A two-dimensional donor in a disc with a magnetic field: Temple and Lehmann bounds

In effective atomic units, H = ½(−i∇ + A)² − 1/r acts in the 2D continuum region r < 12, with ψ = 0 at r = 12. The vector potential A_φ = 0.025r describes a uniform field B = 0.05. States go as e^(imφ). Enclose E, the lowest level with m = −2. Levels are counted within that sector.

Bounds, including intermediate ones, are rounded outwards (lower ones down, upper ones up). Gaps and percentages come from the printed numbers.

If E < ρ ≤ E₂, the second level, then (H − E)(H − ρ) ≥ 0. That gives Temple's E ≥ ⟨H⟩ − variance/(ρ − ⟨H⟩) whenever ⟨H⟩ < ρ. Here ½(m/r + A_φ)² = 2/r² − 0.05 + 0.0003125r². The terms −0.05 + 0.0003125r² are at least −0.05. Removing the wall at r = 12 lowers every level, to the Coulomb level n = 2 + 3/2 = 7/2, so E₂ ≥ −1²/(2·3.5²) − 0.05 ≥ −0.09082. A share 0.57 of the kinetic energy holds −1/r above its level n = 5/2, −0.08/0.57. The other 0.43 sees the empty cavity, whose second level exceeds 0.246, so E₂ ≥ 0.43·0.246 − 0.08/0.57 − 0.05 ≥ −0.08458. The tangent 1/r ≤ (55/32)/r² + 8/55 turns the empty cavity's Bessel order 2 into 3/4. That function's second positive zero exceeds 6.652, so E₂ ≥ 6.652²/288 − 8/55 − 0.05 ≥ −0.04182. Rounding down, take ρ = −0.05.

Put r = 12x and write the radial function as r² f(x). On 0 < x < 1,
  Hf = [−25x f″ − 125f′ − (600 + 360x − 324x³)f]/(7200x).
The measure is x⁵ dx, and f needs f(1) = 0. The first four basis functions are
  f₁ = 1 − x,  Hf₁ = −(19/288)/x + 1/30 + (1/20)x + (9/200)x² − (9/200)x³
  f₂ = x − x²,  Hf₂ = −(5/288)/x − 1/24 + (1/30)x + (1/20)x² + (9/200)x³ − (9/200)x⁴
  f₃ = x² − x³,  Hf₃ = −1/24 − (1/96)x + (1/30)x² + (1/20)x³ + (9/200)x⁴ − (9/200)x⁵
  f₄ = x³ − x⁴,  Hf₄ = −(7/96)x + (1/36)x² + (1/30)x³ + (1/20)x⁴ + (9/200)x⁵ − (9/200)x⁶
i, j | ⟨fᵢ, fⱼ⟩ | ⟨fᵢ, Hfⱼ⟩ | ⟨Hfᵢ, Hfⱼ⟩
1, 1 | 1/168 | −293/756000 | ≈7.15005837e-5
1, 2 | 1/252 | −3163/16632000 | ≈5.73985573e-5
2, 2 | 1/360 | −7/99000 | 151079/2767564800
1, 3 | 1/360 | −6079/66528000 | ≈5.22571082e-5
2, 3 | 1/495 | −131/11531520 | ≈5.60976427e-5
3, 3 | 1/660 | 103/3603600 | ≈6.18537775e-5
1, 4 | 1/495 | −577/14826240 | 341687/6739200000
2, 4 | 1/660 | 9827/518918400 | ≈5.88283701e-5
3, 4 | 1/858 | 10453/216216000 | ≈6.75761704e-5
4, 4 | 1/1092 | 27133/432432000 | ≈7.56105525e-5

Alone, f₁ has ⟨H⟩ = −293/4500 ≈ −0.06511 and variance 0.0077726. Subtracting 0.0077726/0.01511 ≈ 0.514 gives E ≥ −0.580.
The 2×2 secular equation ε² − 0.0150909ε − 0.0111298 ≈ 0 has roots −0.098221 and 0.11332 (rounded up), so E ≤ −0.098221. Lehmann's vector, which maximizes the Temple bound, is near
  f = 4f₁ − 3f₂ = 4 − 7x + 3x²,
  Hf = −(61/288)/x + 31/120 + (1/10)x + (3/100)x² − (63/200)x³ + (27/200)x⁴,
with ⟨H⟩ = −4726/51975 ≈ −0.09093 and variance 0.002042. Subtracting 0.002042/0.04093 ≈ 0.04989 gives E ≥ −0.1409.
The 3×3 secular equation ε³ − 0.345852ε² − 0.0358223ε + 0.00135841 ≈ 0 has roots −0.10709, 0.029991 and 0.42296 (rounded up), so E ≤ −0.10709. Lehmann's vector is near
  f = 10f₁ − 17f₂ + 8f₃ = 10 − 27x + 25x² − 8x³,
  Hf = −(35/96)/x + 17/24 − (3/20)x − (2/15)x² − (163/200)x³ + (9/8)x⁴ − (9/25)x⁵,
with ⟨H⟩ ≈ −0.10391 and variance 7.929e-4. Subtracting 7.929e-4/0.05391 ≈ 0.01471 gives E ≥ −0.1187.
The 4×4 secular equation ε⁴ − 1.052567ε³ + 0.1075390ε² + 0.02079362ε − 4.928612e-4 ≈ 0 has roots −0.10849, 0.021764, 0.22939 and 0.90993 (rounded up), so E ≤ −0.10849. Lehmann's vector is near
  f = 24f₁ − 66f₂ + 66f₃ − 23f₄ = 24 − 90x + 132x² − 89x³ + 23x⁴,
  Hf = −(7/16)/x + 4/5 − (1/96)x − (593/900)x² − (91/60)x³ + (479/100)x⁴ − (801/200)x⁵ + (207/200)x⁶,
with ⟨H⟩ ≈ −0.108330 and variance 1.343e-4. Subtracting 1.343e-4/0.05833 ≈ 0.002302 gives E ≥ −0.11064.

More polynomials close the gap, which is given relative to Δ = E₂ − E ≈ 0.130:
functions | Ritz upper | Temple with Ritz's vector | Lehmann lower | gap/Δ | seconds
1 | −0.06 | −0.58 | −0.58 | 4.0 | 0.002
2 | −0.098 | −0.185 | −0.138 | 0.31 | 0.002
3 | −0.107 | −0.132 | −0.118 | 0.085 | 0.003
4 | −0.1084 | −0.1122 | −0.1104 | 0.015 | 0.004
6 | −0.1086180 | −0.1086315 | −0.1086249 | 5.3e-5 | 0.008
8 | −0.1086182703 | −0.1086182897 | −0.1086182792 | 6.8e-8 | 0.01

The lower bound that each floor gives, with four functions (the last is min Hψ/ψ for a polynomial with one node):
floor | ρ | Lehmann
free atom | −0.09082 | −0.11492
shared kinetic energy | −0.08458 | −0.11323
inverse-square tangent | −0.04182 | −0.11015
local energy | 0.021 | −0.10900
At ρ = −0.05, raising the lower bound from −0.1104 to −0.1086182792 closes 89% of the 4-function gap.

Local-energy bounds on the same level with ∂ψ/∂r = −σψ at r = 12:
σ | lower | upper
0 | −0.11946 | −0.11945
0.08 | −0.11716 | −0.11715
0.8 | −0.11143 | −0.11142
∞ (ψ = 0) | −0.10862 | −0.10861